Onsager's bound for 29 line charges in a round harmonic trap

29 classical line charges (or point vortices) move in a plane: 25 of kind A (charge q = 2, stiffness s = 1) and 4 of kind B (charge q = 3, stiffness s = 4). A pair at distance r has the energy −qq′ ln r, and the trap gives each particle qsρ²/2, where ρ is its distance from the centre. Enclose the lowest energy E₀.

Bounds are rounded outwards (lower ones down, upper ones up). Percentage gaps come from the printed bounds.

Onsager's idea is to smear each charge over a disc of radius a. By Newton's theorem that can only lower the repulsions, and it adds the self-energy q²(1/8 − ½ ln a). The result is a charged fluid, whose energy is convex in its density, so it can't lie below the fluid's equilibrium.

The fluid. A layer that encloses the charge y balances at ρ² = y/s, and adds (y/2)(1 − ln(y/s)) per unit charge, whose integral is y²(3/8 − ¼ ln(y/s)). Stiffer kinds lie inside, with empty gaps between them.
kind | y | ρ | energy
B | 0 to 12 | 0 to 1.732 | 14.449958
A | 12 to 62 | 3.464 to 7.874 | −2489.219505
The total is −2474.769547.

Smearing also raises a particle's trap energy by (1/4)qsa². The two costs are least at a² = q/s, when the disc has the fluid's density, and then total q²(3/8 − ½ ln a). The table uses the unrounded a.
kind | a | cost each | cost in all
A | 1.4142 | 0.80685282 | 20.171321
B | 0.866 | 4.02228466 | 16.089139
Subtracting 36.260460 gives E₀ ≥ −2511.04.

The best of 300 numerical descents gives −2511.04 ≤ E₀ ≤ −2509.59. Its particles lie at these ρ:
kind | fluid | crystal | 2a | median distance to the nearest particle of any kind
A | 3.46–7.87 | 10 at 4.54–4.63, 15 at 6.75–6.84 | 2.83 | 2.45
B | 0.00–1.73 | 4 at 1.06 | 1.73 | 1.50

Overlapping discs account for 10.4% of the gap (uncertified, from unrounded values): 27 AA pairs within 2.83, the closest at 2.27 (7.9%) and 4 BB pairs within 1.73, the closest at 1.50 (2.5%). The rest is the smeared crystal's energy above the fluid's. Relative to Σq² = 136, the gap is 1.1%. Other shapes, each at its best size, do no better:
smearing | lower bound | gap
hollow rings | −2517.60 | 5.9%
Gaussian clouds | −2513.66 | 3.0%
discs of one radius, 1.178 | −2514.63 | 3.7%